Ising model on the maple-leaf lattice, with J₁, J₁′, J₁″, W and h

The infinite maple-leaf lattice consists of the integer points (x, y) with x + 3y not divisible by 7, with metric R² = x² + xy + y². Each site has a spin σ = ±1, and H = Σ J σᵢσⱼ + Σ W σᵢσⱼσₖ − Σ h σᵢ, counting each pair once, with couplings labelled by symmetry class. W acts on every image of the equilateral triangle (1,0), (0,1), (1,1) (1 per site).

class | R² | example | pairs per site
1 | 1 | (1,0) to (2,0) | 1
1′ | 1 | (1,0) to (0,1) | 1
1″ | 1 | (0,1) to (1,1) | 1/2

Bound the ground-state energy per site, E₀, for (J₁, J₁′, J₁″, W, h) = (2, 1, 1, −1, 1), (3, 2, 2, 1, 1) and (5, −1, −1, −2, 1).

With spatial averages M = ⟨σ⟩, C = ⟨σᵢσⱼ⟩ and T = ⟨σᵢσⱼσₖ⟩, the energy per site is E = J₁C₁ + J₁′C₁′ + (1/2)J₁″C₁″ + WT − hM. An inequality that holds in every state of a small cluster can be averaged over all the cluster's symmetry images. That makes it a linear constraint on these moments in any configuration, periodic or not. Below, a, b, c, … are the values on a cluster's sites, in order, and brackets give the classes of their pairs. Each step adds a constraint that the last optimum violates, and minimizes E again. The steps were picked from a wider search, with the final certificate known.

For (2, 1, 1, −1, 1), E = −M + 2C₁ + C₁′ + (1/2)C₁″ − T. Term by term, E ≥ −11/2 at the moments (M, C₁, C₁′, C₁″, T) = (1, −1, −1, −1, 1).
On the pair a (1,0), b (0,1) [in class 1′], L₁ = ⟨(1−a)(1−b)⟩ = 1 − 2M + C₁′ ≥ 0. It was −2 at the last optimum; now linear programming gives E ≥ −9/2 at (0, −1, −1, −1, 1).
On the equilateral triangle a (1,0), b (2,0), c (1,1) [all pairs in class 1], ⟨(a+b+c)²⟩ = 3 + 6C₁ ≥ 1, as the sum is odd, so L₂ = 1 + 3C₁ ≥ 0. It was −2; now E ≥ −19/6 at (0, −1/3, −1, −1, 1).
On (1,0), (0,1), (1,1) [ac in class 1; ab in 1′; bc in 1″], (a+b+c)² ≥ 1 gives L₃ = 1 + C₁ + C₁′ + C₁″ ≥ 0. It was −4/3; now E ≥ −5/2 at (2/3, −1/3, 1/3, −1, 1).
On (1,0), (0,1), (1,1) [ac in 1; ab in 1′; bc in 1″; abc in T], L₄ = ⟨(1−a)(1−b)(1−c)⟩ = 1 − 3M + C₁ + C₁′ + C₁″ − T ≥ 0. It was −3; now E ≥ −13/6 at (−1/3, −1/3, −1, 1/3, 1).
On the sites of L₁, L₅ = ⟨(1+a)(1+b)⟩ = 1 + 2M + C₁′ ≥ 0. It was −2/3; now E ≥ −59/30 at (−1/15, −1/3, −13/15, 1, 1).
On the sites of L₄, L₆ = ⟨(1+a)(1−b)(1+c)⟩ = 1 + M + C₁ − C₁′ − C₁″ − T ≥ 0. It was −8/15; now E ≥ −11/6 at (0, −1/3, −1, 1, 2/3).
The certificate is E + 11/6 = (1/3)L₂ + (3/4)L₄ + (1/2)L₅ + (1/4)L₆, in which no term is negative. From above, a search of periodic cells suggests σ = +1 only where x − y ≡ 0 mod 3 (18-site cell). Per cell 12 of 18, 12 of 18 and 6 of 9 pairs are antiparallel, and the moments are (−1/3, −1/3, −1/3, −1/3, 1), so E₀ = −11/6.
Relative to the ordering energy (a uniformly random configuration’s energy minus this one’s), 11/6, the gap went 200%, 145%, 73%, 36%, 18%, 7.3%, 0, and dropping one constraint reopens it to 36% (L₂), 36% (L₄), 18% (L₅) or 7.3% (L₆). The simpler choice of σ = −1 only where 2x − y ≡ 1, 2, 5, 6, 10, 11 mod 14 (12-site cell) has moments (0, −1/3, −1, 1/3, 0), so the certificate's nonzero term is L₆ = 4/3, and it lies (1/4)·(4/3) = 1/3 above the lower bound.

For (3, 2, 2, 1, 1), E = −M + 3C₁ + 2C₁′ + C₁″ + T. With L₁ to L₆, E ≥ −11/3 at (0, −1/3, −1, 1/3, −1).
On the sites of L₄, L₇ = ⟨(1−a)(1−b)(1+c)⟩ = 1 − M − C₁ + C₁′ − C₁″ + T ≥ 0. It was −1; now E ≥ −10/3 at (1/3, −1/3, −1/3, −1/3, −1).
The certificate is E + 10/3 = (1/3)L₁ + (2/3)L₂ + (4/3)L₃ + (1/3)L₇ + (2/3)(1 + T). Take σ = −1 only where x − y ≡ 0 mod 3 (18-site cell). Per cell 12 of 18, 12 of 18 and 6 of 9 pairs are antiparallel, which matches the optimum, so E₀ = −10/3.
Relative to the ordering energy, 10/3, the gap went 10%, 0, and dropping one constraint reopens it to 40% (L₂), 40% (L₃) or 10% (L₇). Dropping just L₁ costs nothing. For general couplings the multipliers are (J₁″ + 4h − 2J₁′)/6 on L₁, (2J₁ − J₁″)/6 on L₂, (4J₁′ + J₁″ − 2h)/6 on L₃, (2J₁′ − J₁″ − h)/3 on L₇ and (J₁″ + 3W + h − 2J₁′)/3 on (1 + T). Varying h alone, the proof holds for 1/2 ≤ h ≤ 2.

For (5, −1, −1, −2, 1), E = −M + 5C₁ − C₁′ − (1/2)C₁″ − 2T. With L₁ to L₇, E ≥ −7/2 at (1, −1/3, 1, 1, −1/3).
The certificate is E + 7/2 = L₂ + (3/4)L₄ + (5/4)L₆ + (1/2)(1 − C₁′). Take σ = −1 only where x − 4y ≡ 1, 4, 5, 16, 17, 20 mod 21 (18-site cell). Per cell 12 of 18, 0 of 18 and 6 of 9 pairs are antiparallel, and the moments are (1/3, −1/3, 1, −1/3, 1/3), so E₀ = −7/2.
Relative to the ordering energy, 7/2, dropping one constraint reopens the gap to 57% (L₂), 57% (L₄) or 63% (L₆). The simpler choice of σ = −1 only where 2x − y ≡ 2, 5 mod 7 (6-site cell) has moments (1/3, −1/3, −1/3, 1, 1/3), so the certificate's nonzero term is 1 − C₁′ = 4/3, and it lies (1/2)·(4/3) = 2/3 above the lower bound.

The searches whose results were kept took 0.4 s.